Sharing the kinetic energy among the terms of the potential √r + r^(3/2)

In the continuum in three dimensions, H = −∇² + V(r) (ħ = 1, mass ½), with V(r) = √r + r^(3/2). Bound the lowest level E for ℓ = 0, ℓ = 1 and ℓ = 3 by splitting H into two one-term problems. Errors, in brackets, are relative to the kinetic energy.

Bounds are rounded outwards (lower ones down, upper ones up), and the scaled levels ε are rounded down. Errors come from the printed numbers.

Give each term a share x of T = −∇². The lowest level of a sum is at least the sum of the lowest levels, which by scaling are x^(1/5) ε for √r and x^(3/7) ε for r^(3/2). Each ε is the level for coefficients of unit size. It depends on λ, where the centrifugal term is (λ² − ¼)/r². Validated node counts bound ε from below. The best shares make ⟨T⟩ equal in the pieces' own ground states. Next, λ²/r² can have its own shares y, so that a piece's kinetic part is proportional to x(−d²/dr² − 1/(4r²)) + yλ²/r², and its own λ is λ√(y/x). The best y make the pieces agree on ⟨1/r²⟩ too. Moments are uncertified, as is a piece's slack, which is its energy in the true state minus its lowest level. Errors are measured from the middle of the true level's interval.

For ℓ = 0, λ = 0.5, and the true level has 3.792520 < E < 3.792521, ⟨T⟩ ≈ 1.32 and ⟨1/r²⟩ ≈ 1.86. With ε = 1.83339 and 2.70809, equal shares give 1.596 + 2.012, or E ≥ 3.60 (15%), and ⟨T⟩ ≈ 0.638 and 1.72. Shares 0.202 and 0.798 give 1.33145 + 2.45847, or E ≥ 3.7899 (0.20%), with ⟨T⟩ ≈ 1.32 and 1.32, and ⟨1/r²⟩ ≈ 2.01 and 1.83. With both kinds of share:
term | x | y | own λ | ε | level | ⟨1/r²⟩ | share of slack
√r | 0.18 | 0.236 | 0.57252 | 1.87321 | 1.32935 | 1.86 | 82%
r^(3/2) | 0.82 | 0.764 | 0.48262 | 2.68019 | 2.46166 | 1.86 | 18%
This sums to E ≥ 3.7910 (0.12%), so y removes 42% of the error. The radial function exp(−½(r/b)²) has ⟨H⟩ ≈ 1.5/b² + 1.03705√b + 1.27846b^(3/2). At b = 1.07 that is 1.31016 + 1.07273 + 1.41502, so E ≤ 3.7980 (0.42%). The radial function exp(−½(r/b)^1.8) has ⟨H⟩ ≈ 1.241215/b² + 1.083107√b + 1.472553b^(3/2). At b = 0.969 that is 1.321903 + 1.066187 + 1.404613, so E ≤ 3.79271 (0.014%).

For ℓ = 1, λ = 1.5, and the true level has 5.541505 < E < 5.541506, ⟨T⟩ ≈ 2.01 and ⟨1/r²⟩ ≈ 0.554. With ε = 2.30049 and 4.25082, equal shares give 2.003 + 3.158, or E ≥ 5.16 (19%), and ⟨T⟩ ≈ 0.801 and 2.71. Shares 0.158 and 0.842 give 1.59057 + 3.94879, or E ≥ 5.5393 (0.11%), with ⟨T⟩ ≈ 2.01 and 2.01, and ⟨1/r²⟩ ≈ 0.582 and 0.549. With both kinds of share:
term | x | y | own λ | ε | level | ⟨1/r²⟩
√r | 0.13 | 0.175 | 1.7404 | 2.39365 | 1.591656 | 0.553
r^(3/2) | 0.87 | 0.825 | 1.4607 | 4.19212 | 3.949239 | 0.554
This sums to E ≥ 5.54089 (0.031%), so y removes 72% of the error. The radial function r exp(−½(r/b)^1.8) has ⟨H⟩ ≈ 1.974843/b² + 1.280036√b + 2.287436b^(3/2). At b = 0.991 that is 2.010876 + 1.274263 + 2.256625, so E ≤ 5.54177 (0.013%).

For ℓ = 3, λ = 3.5, and the true level has 8.656566 < E < 8.656567, ⟨T⟩ ≈ 3.27 and ⟨1/r²⟩ ≈ 0.211. With ε = 2.95445 and 7.10007, equal shares give 2.572 + 5.275, or E ≥ 7.84 (25%), and ⟨T⟩ ≈ 1.03 and 4.52. Shares 0.118 and 0.882 give 1.92687 + 6.72809, or E ≥ 8.6549 (0.051%), with ⟨T⟩ ≈ 3.27 and 3.27, and ⟨1/r²⟩ ≈ 0.217 and 0.210. With both kinds of share:
term | x | y | own λ | ε | level | ⟨1/r²⟩
√r | 0.093 | 0.125 | 4.0577 | 3.10222 | 1.929164 | 0.211
r^(3/2) | 0.907 | 0.875 | 3.4377 | 7.01458 | 6.727185 | 0.211
This sums to E ≥ 8.65634 (0.0069%), so y removes 86% of the error. The radial function r³ exp(−½(r/b)^1.9) has ⟨H⟩ ≈ 3.91896/b² + 1.474812√b + 3.356024b^(3/2). At b = 1.09 that is 3.298510 + 1.539749 + 3.819133, so E ≤ 8.65740 (0.025%).